# Onsager's bound, improved by the squares of the random-phase approximation: the π electrons of the molecule C1=C[SiH]=N1

The molecule C₂H₃NSi (SMILES C1=C[SiH]=N1, with its heavy atoms numbered from the left). Bond lengths in Å: C1–C2 1.35; Si–N 1.67. We keep 4 electrons in 4 delocalized RHF/6-31G orbitals, named by their main parts, and freeze the other 32. Filled in the mean field: 1 = p(C1) + p(C2) + p(Si) + p(N), 2 = p(C1) + p(C2) − p(Si) − p(N). Empty: 3 = p(C1) − p(Si) + p(N), 4 = p(C1) − p(C2) + p(Si) − p(N). The exchange integrals (pq|pq) listed below are rounded up, to keep the repulsion positive.

H = Σ h_pq E_pq + ½ Σ (pq|rs) (E_pq E_rs − δ_qr E_ps), where E_pq = a†_p↑ a_q↑ + a†_p↓ a_q↓. It is defined by these rounded integrals, in millihartree, with h_pq = h_qp and (pq|rs) = (qp|rs) = (rs|pq). Any others are zero.
h11 = −1441, h22 = −1251, h33 = −1034, h44 = −1016, h12 = 14, h13 = −101, h14 = 10, h23 = 73, h24 = −64, h34 = −65
(11|11) = 365, (11|22) = 354, (11|33) = 300, (11|44) = 375, (22|22) = 370, (22|33) = 289, (22|44) = 362, (33|33) = 329, (33|44) = 295, (44|44) = 426
(12|12) = 108, (13|13) = 60, (14|14) = 70, (23|23) = 34, (24|24) = 95, (34|34) = 61
(11|12) = −2, (11|13) = 47, (11|14) = −1, (11|23) = −25, (11|24) = 32, (11|34) = 27, (22|12) = −12, (22|13) = 37, (22|14) = −41, (22|23) = −42, (22|24) = 17, (22|34) = 7, (33|12) = −26, (33|13) = −5, (33|14) = 7, (33|23) = 7, (33|24) = 18, (33|34) = −19, (44|12) = 43, (44|13) = 54, (44|14) = 8, (44|23) = −21, (44|24) = 10, (44|34) = 62
(12|13) = −19, (12|14) = 16, (12|23) = 21, (12|24) = −72, (12|34) = 61, (13|14) = 16, (13|23) = −21, (13|24) = 55, (13|34) = 22, (14|23) = 34, (14|24) = 27, (14|34) = 32, (23|24) = −13, (23|34) = 8, (24|34) = −14

Proved bounds are rounded outwards, the gaps between them come from the printed numbers, and a number after “at most” is rounded up. Means, estimates and other approximate numbers below are rounded one at a time, so a list of them can miss its exact total in the last digit, and one that shows as zero may just be small. The bounds and gains that are used to compare choices come from unrounded coefficients, so a proof with rounded ones can differ from them. Choices that are combined are tuned again together, so their gains do not simply add.

The aim is to bound the lowest energy E of 4 electrons from below, by writing H as nonnegative operators plus a one-electron operator. Write E12 for E_pq with p = 1 and q = 2, n1 = E11, T12 = E12 + E21 and |A|² = A†A.

## The repulsion as a sum of squares

Measure the densities from their mean-field values: δn1 = n1 − 2, δn2 = n2 − 2, δn3 = n3 and δn4 = n4. Let X_pq be δn_p for p = q and T_pq for p < q, and W = ½ Σ (pq|rs) X_pq X_rs, summed over p ≤ q and r ≤ s. Then H − W = Σ h_pq E_pq + J − S. Here J is the mean field's Hartree potential less its Hartree energy, and S = ½ Σ (pr|rq) E_pq is the self-interaction:
J = −2886 + 1438 n1 + 1448 n2 + 1178 n3 + 1474 n4 − 28 T12 + 168 T13 − 84 T14 − 134 T23 + 98 T24 + 68 T34
S = 301.5 n1 + 303.5 n2 + 242 n3 + 326 n4 − 4 T12 + 47.5 T13 − 21.5 T14 − 34 T23 + 25.5 T24 + 23 T34

Completing the square in each X in turn (a Cholesky factorization) writes W as a sum of squares of Hermitian operators, whose weights are all positive: δn1 183, δn2 13, δn3 41, δn4 19, T12 27, T13 3.4, T14 3.2, T23 0.84, T24 2.7, T34 0.22. Dropping W, as Onsager did, leaves
H ≥ −2886 − 304.5 n1 − 106.5 n2 − 98 n3 + 132 n4 − 10 T12 + 19.5 T13 − 52.5 T14 − 27 T23 + 8.5 T24 − 20 T34
A one-electron operator is least when the lowest eigenvectors of its matrix are filled with two electrons each. Its eigenvalues, rounded down, are −312.4, −129.7, −76 and 140.8, so E ≥ −2886 − 2·312.4 − 2·129.7 = −3770.2. Here and below, weights and slacks are shown rounded, but the weights' signs and the bounds on the eigenvalues were checked in exact arithmetic.

## A trial state

H is small enough to diagonalize numerically, so we use the ground state and its energy to choose a short trial state, allowing up to seven configurations and 26 determinants in all. For an upper bound, mix these configurations, where |2↑↓0⟩ means a†_1↑ a†_1↓ a†_2↑ a†_3↓ acting on the vacuum, and so on:
φ1 = |2200⟩
φ2 = |2002⟩
φ3 = |↑↑↓↓⟩ + |↑↓↑↓⟩ − 2|↑↓↓↑⟩ − 2|↓↑↑↓⟩ + |↓↑↓↑⟩ + |↓↓↑↑⟩
φ4 = |0220⟩
φ5 = |0202⟩
φ6 = |2020⟩
φ7 = |2↑↓0⟩ − |2↓↑0⟩
The determinant |2200⟩ has the energy −2·1441 − 2·1251 + 365 + 370 + 4·354 − 2·108 = −3449. By the Slater–Condon rules, the lower triangle of ⟨φi|H + 3449|φj⟩ is
φ1: 0
φ2: 95, 686
φ3: −330, 36, 8880
φ4: 60, 0, 36, 666
φ5: 70, 108, 366, 61, 969
φ6: 34, 61, 366, 108, 0, 273
φ7: 0, −28, −564, 38, 0, 98, 220
Take ψ = 200 φ1 − 20 φ2 + 11 φ3 − 12 φ4 − 15 φ5 − 36 φ6 + 32 φ7. Then ⟨ψ|H + 3449|ψ⟩ = −1951979 and ⟨ψ|ψ⟩ = 45565, so E ≤ −3449 − 1951979/45565 ≤ −3491.8.

## Where the slack is

Dropping W treats every X as if it could stay at zero. But in |2200⟩ a transition density T_ia, from an orbital i to an emptier orbital a, has ⟨T_ia²⟩ = n_i − n_a, so the loss should be near ½ Σ (n_i − n_a)(ia|ia) = 60 + 70 + 34 + 95 = 259. The bounds are in fact about 278.4 apart, of which ⟨W⟩ in ψ is 203.7, and 74.6 is the one-electron operator's mean in ψ above its minimum. Rounding accounts for the remaining 0.1.

## Squares that nearly vanish on the ground state

The de-excitation E_ia gives zero on the mean-field state, so a square built around it wastes little. With a little T_ia added, w E_ia + c T_ia = (w + c) E_ia + c E_ai has the form of an annihilation operator of the random-phase approximation. For any C = Σ c_pq X_pq and w > 0,
|w E_ia + C|²/w = w E_ai E_ia + ½ (T_ia C + C T_ia) + C²/w + ½ [E_ai − E_ia, C].
The two middle terms come out of W. The commutator is a one-electron operator, by [E_pq, E_rs] = δ_qr E_ps − δ_ps E_rq. The first term has to be paid for by the gap between the two orbitals' levels, which are the coefficients of n_i and n_a in the bound on H above. The operator E_ai E_ia is at most 2, and vanishes if a is empty or i is full, so for any split w = u + v with u, v ≥ 0,
2u (2 − n_i) + 2v n_a − w E_ai E_ia ≥ 0.
Subtracting this from H raises level i by 2u and lowers level a by 2v. For an estimate take C = c T_ia alone. It uses up the term ½ K T_ia² of W, where K = (ia|ia), when c + c²/w = K/2, and its commutator c (n_a − n_i) then gains c for each electron that i has more than a. The levels meet when 2w + 2c reaches their gap Δ, which gives c = KΔ/(2K + 2Δ).

| excitation i → a | K | Δ | c | w | estimated gain |
| --- | --- | --- | --- | --- | --- |
| 1 → 3 | 60 | 206.5 | 23 | 80 | 46 |
| 1 → 4 | 70 | 436.5 | 30 | 188 | 60 |
| 2 → 3 | 34 | 8.5 | 3.4 | 1 | 7 |
| 2 → 4 | 95 | 238.5 | 34 | 85 | 68 |

Excitations that share an orbital have to share its distance from the Fermi level, so begin with the best set that share none, leaving out any that gains under a tenth as much as the largest. That is 1 → 3 and 2 → 4, for an estimated gain of 114. Once T_ia² is used up, W can stay positive only if its other terms with T_ia go too. So each further X_pq enters C with about (ia|pq)/(1 + 2c/w), less whatever any other squares already take of that coupling. Since all the levels have to fit around one Fermi level, we take w and its split into u and v from a numerical optimization of every coefficient, and then tune them to suit this rule for C.

For 1 → 3 take u = 63 and v = 0:
252 − 126 n1 − 63 E31E13 ≥ 0
|63 E13 + C13|²/63 ≥ 0, with C13 = 20.2 T13 + 26 δn1 + 22 δn2 − 6 δn3 + 34 δn4 − T12 + 6 T14 − 12 T23 + 18.7 T24 + 17 T34
½ [E31 − E13, C13] = −20.2 n1 + 20.2 n3 + 6 T12 + 16 T13 − 8.5 T14 − 0.5 T23 + 3 T34

For 2 → 4 take u = 0 and v = 33:
66 n4 − 33 E42E24 ≥ 0
|33 E24 + C24|²/33 ≥ 0, with C24 = 23.9 T24 + 7 δn1 + 2 δn2 + 9 δn3 − 4 δn4 − 29 T12 + 9.8 T13 + 9 T14 − 2 T23 − 10 T34
½ [E42 − E24, C24] = −23.9 n2 + 23.9 n4 − 4.5 T12 − 14.5 T14 + 5 T23 + 3 T24 − T34

Subtract all these nonnegative operators from H. An exact Cholesky factorization confirms that what remains of W is still a sum of squares. Its terms in the T_ia² are roughly
0.41 T13² + 32 T14² + 15 T23² + 0.74 T24²
Dropping it leaves
H ≥ −3138 − 158.3 n1 − 82.6 n2 − 118.2 n3 + 42.1 n4 − 11.5 T12 + 3.5 T13 − 29.5 T14 − 31.5 T23 + 5.5 T24 − 22 T34
Its eigenvalues, rounded down, are −164.4, −137.1, −65.9 and 50.2, so E ≥ −3138 − 2·164.4 − 2·137.1 = −3741.

The lower bound is at most 249.2 below the upper bound. Evaluating each nonnegative part in ψ shows where that slack lies.

| part | slack |
| --- | --- |
| the bound on E31E13 | 2.6 |
| the square for 1 → 3 | 14.9 |
| the bound on E42E24 | 1.8 |
| the square for 2 → 4 | 21.4 |
| what remains of W | 95.7 |
| the one-electron part | 112.7 |
| rounding of the total and of the rows above | 0.1 |

## What to add next

- A square for another excitation takes its exchange integral out of W, but competes for the same gaps.
- The bound on E_ai E_ia is loose when both electrons have moved from i to a. Squares of pair operators can put that slack to use. A plain square leaves a loss of K − 2c = K²/(K + Δ), which is roughly twice the pair's true correlation energy, so they should win back about half of that.
- Any sum q of the δn is an integer, so q(q + 1) ≥ 0 and q(q − 1) ≥ 0. Subtracting a multiple of the first spends some of W to lower those orbitals' levels, and of the second to raise them, which can leave more room for u and v.
- A leftover term in T_ia lets the one-electron part mix i and a without paying any repulsion. Centring the squares on another density adds that density's potential, which can cancel the term.

With every coefficient optimized numerically, the inequalities used so far would give about −3716.1. The table has a selection of candidates. The last column is how much each candidate would add to that, optimized in the same way (computed, not proved).

| candidate | evidence | gain |
| --- | --- | --- |
| a square for 1 → 4 | what remains of W's T14² term is 53 in ψ, and level 4 is now 200 above level 1 | 28.5 |
| a square for 2 → 3 | what remains of W's T23² term is 20 in ψ, and level 3 is now 36 below level 2 | 1.2 |
| pair squares for 1 → 3 | ½ K²/(K + Δ) ≈ 6.8 | 2.9 |
| pair squares for 2 → 4 | ½ K²/(K + Δ) ≈ 13.5 | 4.3 |
| a downward shift of level 2 | now at −83 | 1.8 |
| an upward shift of level 3 | now at −118 | 3.6 |
| new centres | T23 has the coefficient −32, and level 3 is now 36 below level 2 | 100.2 |

Go through the best candidates in order of gain, keeping each that still adds enough to those already kept, up to three now and two more in a second and last round. What counts as enough is set afresh in each round, from its best gain and the distance to the upper bound. Take new centres and a square for 1 → 4, for a bound of about −3580.0.

After that the others would add: a square for 2 → 3, 2.6; pair squares for 1 → 3, 3.8; pair squares for 2 → 4, 5.2; a downward shift of level 2, 0.3; an upward shift of level 3, 0.5. None of these is much more than a tenth of the distance to the upper bound, so stop there.

## The improved proof

Start again from Onsager's form of H, with new weights and with operators D in place of the C. The weights are found as before, and the D follow the same rule as the C. With that rule and the rounding, the proof can fall short of the optimized bound.

For 1 → 3 take u = 45 and v = 0:
180 − 90 n1 − 45 E31E13 ≥ 0
|45 E13 + D13|²/45 ≥ 0, with D13 = 18.1 T13 + 23.3 δn1 + 20.6 δn2 − 6.2 δn3 + 30.9 δn4 − 0.1 T12 + 3.1 T14 − 11.4 T23 + 12.8 T24 + 14.9 T34
½ [E31 − E13, D13] = −18.1 n1 + 18.1 n3 + 5.7 T12 + 14.75 T13 − 7.45 T14 − 0.05 T23 + 1.55 T34

For 2 → 4 take u = 0 and v = 53:
106 n4 − 53 E42E24 ≥ 0
|53 E24 + D24|²/53 ≥ 0, with D24 = 28.1 T24 + 9.5 δn1 + 5.4 δn2 + 10.1 δn3 − 4 δn4 − 36.4 T12 + 15.1 T13 + 6.4 T14 − 5.5 T23 − 12.9 T34
½ [E42 − E24, D24] = −28.1 n2 + 28.1 n4 − 3.2 T12 − 18.2 T14 + 6.45 T23 + 4.7 T24 − 2.75 T34

For 1 → 4 take u = 43 and v = 9:
172 − 86 n1 + 18 n4 − 52 E41E14 ≥ 0
|52 E14 + D14|²/52 ≥ 0, with D14 = 23.4 T14 − 3.4 δn1 − 23.7 δn2 + 2.8 δn3 + 2.5 δn4 + 13.1 T12 + 3.6 T13 + 19.4 T23 + 6.3 T24 + 17.4 T34
½ [E41 − E14, D14] = −23.4 n1 + 23.4 n4 − 3.15 T12 − 8.7 T13 − 2.95 T14 + 6.55 T24 + 1.8 T34

To recentre, replace each X by X − x in the D and in what remains of W, and each E_ia in its square by E_ia − x_ia/2. These squares stay nonnegative, and the commutators don't change. The x are tuned numerically along with the weights, and x_ia tends to have the opposite sign to the leftover coefficient of T_ia:
−0.1 for δn1, −0.3 for δn2, 0.3 for δn3, 0.1 for δn4, −0.14 for T12, −0.08 for T13, −0.12 for T14, 0.54 for T23, 0.1 for T24, 0.3 for T34
The old squares minus the new ones is linear in the X, and joins the one-electron part. It is Σ (pq|rs) x_pq (X_rs − ½ x_rs) + ½ Σ w x_ia (T_ia − ½ x_ia). That comes to
104.1667 − 20.76 n1 − 38.74 n2 + 14.58 n3 − 18.04 n4 + 7.22 T12 − 17 T13 + 30.92 T14 + 29.22 T23 + 1.47 T24 + 2.78 T34

Subtract all these nonnegative operators from H. An exact Cholesky factorization confirms that what remains of W is still a sum of squares. Its terms in the T_ia² are roughly
0.068 T13² + 0.084 T14² + 6.3 T23² + 0.098 T24²
Dropping it leaves
H ≥ −3133.8333 − 107.76 n1 − 117.14 n2 − 101.52 n3 − 61.54 n4 − 2.13 T12 − 3.55 T13 + 7.02 T14 − 4.18 T23 − 1.28 T24 − 17.82 T34
Its eigenvalues, rounded down, are −119.5, −108.4, −106.6 and −53.7, so E ≥ −3133.8333 − 2·119.5 − 2·108.4 = −3589.6333.

The lower bound is at most 97.9 below the upper bound. Evaluating each nonnegative part in ψ shows where that slack lies.

| part | slack |
| --- | --- |
| the bound on E31E13 | 1.9 |
| the square for 1 → 3 | 15.8 |
| the bound on E42E24 | 2.8 |
| the square for 2 → 4 | 15.5 |
| the bound on E41E14 | 4.7 |
| the square for 1 → 4 | 27.1 |
| what remains of W | 20.8 |
| the one-electron part | 9.1 |
| rounding of the total and of the rows above | 0.2 |

## Result

So, rounding outwards, −3589.7 ≤ E ≤ −3491.8 is proved for this Hamiltonian. The window is 97.9 millihartree wide, against the 42.8 by which the upper bound lies below the mean-field determinant. Diagonalizing in floating point gives E ≈ −3503.8, which isn't part of the proof.

# The same method for 4 electrons in 4 orbitals of hydrazoic acid with its N2–N1–H angle at 135°

Hydrazoic acid (HN₃, SMILES N=[N+]=[N-], with its heavy atoms numbered from the left), with its N2–N1–H angle set to 135°. Bond lengths in Å: N1–N2 1.19; N2–N3 1.12; N1–H 1.00. We keep 4 electrons in 4 localized RHF/6-31G orbitals, and freeze the other 18. Filled in the mean field: 1 = σ(N1–H), 2 = π(N2–N3). Empty: 3 = π*(N1–N2–N3), 4 = σ*(N1–H). The exchange integrals (pq|pq) listed below are rounded up, to keep the repulsion positive.

H = Σ h_pq E_pq + ½ Σ (pq|rs) (E_pq E_rs − δ_qr E_ps), where E_pq = a†_p↑ a_q↑ + a†_p↓ a_q↓. It is defined by these rounded integrals, in millihartree, with h_pq = h_qp and (pq|rs) = (qp|rs) = (rs|pq). Any others are zero.
h11 = −2167, h22 = −1753, h33 = −1289, h44 = −1097, h12 = 66, h13 = 29, h14 = −143, h23 = 144, h24 = 13, h34 = −49
(11|11) = 756, (11|22) = 264, (11|33) = 301, (11|44) = 673, (22|22) = 568, (22|33) = 547, (22|44) = 238, (33|33) = 560, (33|44) = 271, (44|44) = 673
(12|12) = 5, (13|13) = 20, (14|14) = 165, (23|23) = 161, (24|24) = 4, (34|34) = 9
(11|12) = −1, (11|13) = −74, (11|14) = 63, (11|23) = −55, (11|24) = −22, (11|34) = −28, (22|12) = −9, (22|13) = 34, (22|14) = 41, (22|23) = −35, (22|24) = 21, (22|34) = −2, (33|12) = −6, (33|13) = 29, (33|14) = 57, (33|23) = −5, (33|24) = 18, (33|34) = −3, (44|12) = 2, (44|13) = −62, (44|14) = −3, (44|23) = −47, (44|24) = −25, (44|34) = −18
(12|14) = −10, (12|23) = 23, (12|24) = 1, (12|34) = 3, (13|14) = −11, (13|23) = 7, (13|24) = 5, (13|34) = 8, (14|23) = −12, (14|24) = 4, (14|34) = −24, (23|24) = 6, (23|34) = 15, (24|34) = 1

The aim is to bound the lowest energy E of 4 electrons from below, by writing H as nonnegative operators plus a one-electron operator.

## The repulsion as a sum of squares

Measure the densities from their mean-field values: δn1 = n1 − 2, δn2 = n2 − 2, δn3 = n3 and δn4 = n4. Then H − W = Σ h_pq E_pq + J − S.
J = −3704 + 2040 n1 + 1664 n2 + 1696 n3 + 1822 n4 − 20 T12 − 80 T13 + 208 T14 − 180 T23 − 2 T24 − 60 T34
S = 473 n1 + 369 n2 + 375 n3 + 425.5 n4 + 0.5 T12 − 23 T13 + 34.5 T14 − 19.5 T23 + 0.5 T24 − 13 T34

Completing the square in each X in turn (a Cholesky factorization) writes W as a sum of squares of Hermitian operators, whose weights are all positive: δn1 378, δn2 238, δn3 15, δn4 37, T12 2.3, T13 2.4, T14 42, T23 16, T24 0.045, T34 0.45. Dropping W, as Onsager did, leaves
H ≥ −3704 − 600 n1 − 458 n2 + 32 n3 + 299.5 n4 + 45.5 T12 − 28 T13 + 30.5 T14 − 16.5 T23 + 10.5 T24 − 96 T34
Its eigenvalues, rounded down, are −614.7, −446.1, 2 and 332.2, so E ≥ −3704 − 2·614.7 − 2·446.1 = −5825.6.

## A trial state

H is small enough to diagonalize numerically, so we use the ground state and its energy to choose a short trial state, allowing up to seven configurations and 26 determinants in all. For an upper bound, mix these configurations, where |20↑↓⟩ means a†_1↑ a†_1↓ a†_3↑ a†_4↓ acting on the vacuum, and so on:
φ1 = |2200⟩
φ2 = |2020⟩
φ3 = |0202⟩
φ4 = |20↑↓⟩ − |20↓↑⟩
φ5 = |0022⟩
φ6 = 2|↑↑↓↓⟩ − |↑↓↑↓⟩ − |↑↓↓↑⟩ − |↓↑↑↓⟩ − |↓↑↓↑⟩ + 2|↓↓↑↑⟩
φ7 = |↑↓20⟩ − |↓↑20⟩
The determinant |2200⟩ has the energy −2·2167 − 2·1753 + 756 + 568 + 4·264 − 2·5 = −5470. By the Slater–Condon rules, the lower triangle of ⟨φi|H + 5470|φj⟩ is
φ1: 0
φ2: 161, 1038
φ3: 165, 0, 1955
φ4: 12, −194, 0, 3098
φ5: 0, 165, 161, 22, 2997
φ6: −102, −72, −72, −18, −102, 19428
φ7: −14, 92, 0, 2, 8, 102, 2632
Take ψ = 200 φ1 − 31 φ2 − 17 φ3 − 3 φ4 + 3 φ5 + φ6 + 2 φ7. Then ⟨ψ|H + 5470|ψ⟩ = −1625588 and ⟨ψ|ψ⟩ = 41297, so E ≤ −5470 − 1625588/41297 ≤ −5509.3.

## Where the slack is

Dropping W treats every X as if it could stay at zero. But in |2200⟩ a transition density T_ia, from an orbital i to an emptier orbital a, has ⟨T_ia²⟩ = n_i − n_a, so the loss should be near ½ Σ (n_i − n_a)(ia|ia) = 20 + 165 + 161 + 4 = 350. The bounds are in fact about 316.3 apart, of which ⟨W⟩ in ψ is 274.6, and 41.6 is the one-electron operator's mean in ψ above its minimum. Rounding accounts for the remaining 0.1.

## Squares that nearly vanish on the ground state

| excitation i → a | K | Δ | c | w | estimated gain |
| --- | --- | --- | --- | --- | --- |
| 1 → 3 | 20 | 632 | 9.7 | 306 | 19 |
| 1 → 4 | 165 | 899.5 | 69.7 | 380 | 139 |
| 2 → 3 | 161 | 490 | 60.6 | 184 | 121 |
| 2 → 4 | 4 | 757.5 | 2 | 377 | 4 |

Excitations that share an orbital have to share its distance from the Fermi level, so begin with the best set that share none, leaving out any that gains under a tenth as much as the largest. That is 1 → 4 and 2 → 3, for an estimated gain of 260. Once T_ia² is used up, W can stay positive only if its other terms with T_ia go too. So each further X_pq enters C with about (ia|pq)/(1 + 2c/w), less whatever any other squares already take of that coupling.

For 1 → 4 take u = 58 and v = 160:
232 − 116 n1 + 320 n4 − 218 E41E14 ≥ 0
|218 E14 + C14|²/218 ≥ 0, with C14 = 63.7 T14 + 39 δn1 + 25.4 δn2 + 35.9 δn3 − 2.5 δn4 − 6 T12 − 6.8 T13 − 4.3 T23 + 2.6 T24 − 14.9 T34
½ [E41 − E14, C14] = −63.7 n1 + 63.7 n4 − 1.3 T12 + 7.45 T13 + 20.75 T14 − 3 T24 − 3.4 T34

For 2 → 3 take u = 98 and v = 48:
392 − 196 n2 + 96 n3 − 146 E32E23 ≥ 0
|146 E23 + C23|²/146 ≥ 0, with C23 = 57.6 T23 − 29.9 δn1 − 19 δn2 − 2 δn3 − 26.3 δn4 + 12.7 T12 + 3.8 T13 − 2.9 T14 + 3.4 T24 + 8.1 T34
½ [E32 − E23, C23] = −57.6 n2 + 57.6 n3 − 1.9 T12 + 6.35 T13 − 8.5 T23 − 4.05 T24 + 1.7 T34

Subtract all these nonnegative operators from H. An exact Cholesky factorization confirms that what remains of W is still a sum of squares. Its terms in the T_ia² are roughly
9.7 T13² + 0.13 T14² + 0.091 T23² + 1.9 T24²
Dropping it leaves
H ≥ −4328 − 420.3 n1 − 204.4 n2 − 121.6 n3 − 84.2 n4 + 48.7 T12 − 41.8 T13 + 9.75 T14 − 8 T23 + 17.55 T24 − 94.3 T34
Its eigenvalues, rounded down, are −435.8, −197.3, −196.1 and −1.4, so E ≥ −4328 − 2·435.8 − 2·197.3 = −5594.2.

The lower bound is at most 84.9 below the upper bound.

| part | slack |
| --- | --- |
| the bound on E41E14 | 3.3 |
| the square for 1 → 4 | 15.2 |
| the bound on E32E23 | 7.1 |
| the square for 2 → 3 | 9.3 |
| what remains of W | 25.3 |
| the one-electron part | 24.7 |

## What to add next

With every coefficient optimized numerically, the inequalities used so far would give about −5593.4. The table has a selection of candidates. The last column is how much each candidate would add to that, optimized in the same way (computed, not proved).

| candidate | evidence | gain |
| --- | --- | --- |
| a square for 1 → 3 | what remains of W's T13² term is 19 in ψ, and level 3 is now 299 above level 1 | 27.6 |
| a square for 2 → 4 | what remains of W's T24² term is 4 in ψ, and level 4 is now 120 above level 2 | 3.3 |
| pair squares for 1 → 4 | ½ K²/(K + Δ) ≈ 12.8 | 12.7 |
| pair squares for 2 → 3 | ½ K²/(K + Δ) ≈ 19.9 | 13.9 |
| a downward shift of levels 2 and 3 | now at −204 and −122 | 0.0 |
| an upward shift of levels 2 and 3 | now at −204 and −122 | 0.0 |
| new centres | T13 has the coefficient −42, and level 3 is now 299 above level 1 | 3.1 |

Take a square for 1 → 3, pair squares for 2 → 3 and pair squares for 1 → 4, for a bound of about −5537.5.

After that the others would add: a square for 2 → 4, 5.2; a downward shift of levels 2 and 3, 0.0; an upward shift of levels 2 and 3, 0.0; new centres, 1.4.

Take a square for 2 → 4 as well, for a bound of about −5532.3.

## The improved proof

Start again from Onsager's form of H, with new weights and with operators D in place of the C.

With the pair operator P_p = a_p↓ a_p↑, the bound on E_ai E_ia still holds after subtracting 2u |P_i†|² + 2v |P_a|². Put in their place 2u |P_i† + t P_a†|² + 2v |P_a + t P_i|², which nearly vanish if −t is near the amplitude for moving the pair from i to a. Since 2 (P_a†P_i + P_i†P_a) = T_ia² − 2 E_ai E_ia + n_a − n_i, 2|P_i|² ≤ n_i and 2|P_a†|² ≤ 2 − n_a, that gives
2u (2 − n_i) + 2v n_a + ½ s (T_ia² + n_a − n_i) + u t² (2 − n_a) + v t² n_i − w E_ai E_ia ≥ 0,
where s = 2 (u + v) t and w = u + v + s. We round u t² and v t² up.

For 1 → 4 take u = 76, v = 140 and s = 58, so that t ≈ 0.13:
306.8 − 178.4 n1 + 307.6 n4 + 29 T14² − 274 E41E14 ≥ 0
|274 E14 + D14|²/274 ≥ 0, with D14 = 45.6 T14 + 44 δn1 + 31 δn2 + 43 δn3 − 5 δn4 − 7 T12 − 6.9 T13 − 5.2 T23 + 3.2 T24 − 18 T34
½ [E41 − E14, D14] = −45.6 n1 + 45.6 n4 − 1.6 T12 + 9 T13 + 24.5 T14 − 3.5 T24 − 3.45 T34

For 2 → 3 take u = 74, v = 49 and s = 50, so that t ≈ 0.20:
302.2 − 170.9 n2 + 119.9 n3 + 25 T23² − 173 E32E23 ≥ 0
|173 E23 + D23|²/173 ≥ 0, with D23 = 44 T23 − 34 δn1 − 23 δn2 − 3 δn3 − 30 δn4 + 15 T12 + 3.6 T13 − 3.3 T14 + 3.9 T24 + 9 T34
½ [E32 − E23, D23] = −44 n2 + 44 n3 − 1.8 T12 + 7.5 T13 − 10 T23 − 4.5 T24 + 1.95 T34

For 1 → 3 take u = 49 and v = 0:
196 − 98 n1 − 49 E31E13 ≥ 0
|49 E13 + D13|²/49 ≥ 0, with D13 = 8.2 T13 − 52 δn1 + 26 δn2 + 23 δn3 − 45 δn4 − T12 − 1.2 T14 + T23 + 3.5 T24 + 5 T34
½ [E31 − E13, D13] = −8.2 n1 + 8.2 n3 − 0.5 T12 − 37.5 T13 − 2.5 T14 − 0.5 T23 − 0.6 T34

For 2 → 4 take u = 0 and v = 3:
6 n4 − 3 E42E24 ≥ 0
|3 E24 + D24|²/3 ≥ 0, with D24 = T24 − 8 δn1 + 10 δn2 + 8 δn3 − 10 δn4 + 0.2 T13 + 0.1 T23
½ [E42 − E24, D24] = −n2 + n4 + 10 T24 + 0.05 T34

Subtract all these nonnegative operators from H. An exact Cholesky factorization confirms that what remains of W is still a sum of squares. Its terms in the T_ia² are roughly
0.17 T13² + 0.22 T14² + 0.19 T23² + 0.29 T24²
Dropping it leaves
H ≥ −4509 − 269.8 n1 − 242.1 n2 − 140.1 n3 − 60.7 n4 + 49.4 T12 − 7 T13 + 8.5 T14 − 6 T23 + 8.5 T24 − 93.95 T34
Its eigenvalues, rounded down, are −307.3, −206, −202.2 and 2.6, so E ≥ −4509 − 2·307.3 − 2·206 = −5535.6.

The lower bound is at most 26.3 below the upper bound.

| part | slack |
| --- | --- |
| the bound on E41E14 | 1.4 |
| the square for 1 → 4 | 3.2 |
| the bound on E32E23 | 1.0 |
| the square for 2 → 3 | 1.5 |
| the bound on E31E13 | 1.4 |
| the square for 1 → 3 | 3.1 |
| the bound on E42E24 | 0.1 |
| the square for 2 → 4 | 0.9 |
| what remains of W | 3.9 |
| the one-electron part | 9.7 |
| rounding of the total and of the rows above | 0.1 |

## Result

So −5535.6 ≤ E ≤ −5509.3 is proved for this Hamiltonian. The window is 26.3 millihartree wide, against the 39.3 by which the upper bound lies below the mean-field determinant. Diagonalizing in floating point gives E ≈ −5509.9, which isn't part of the proof.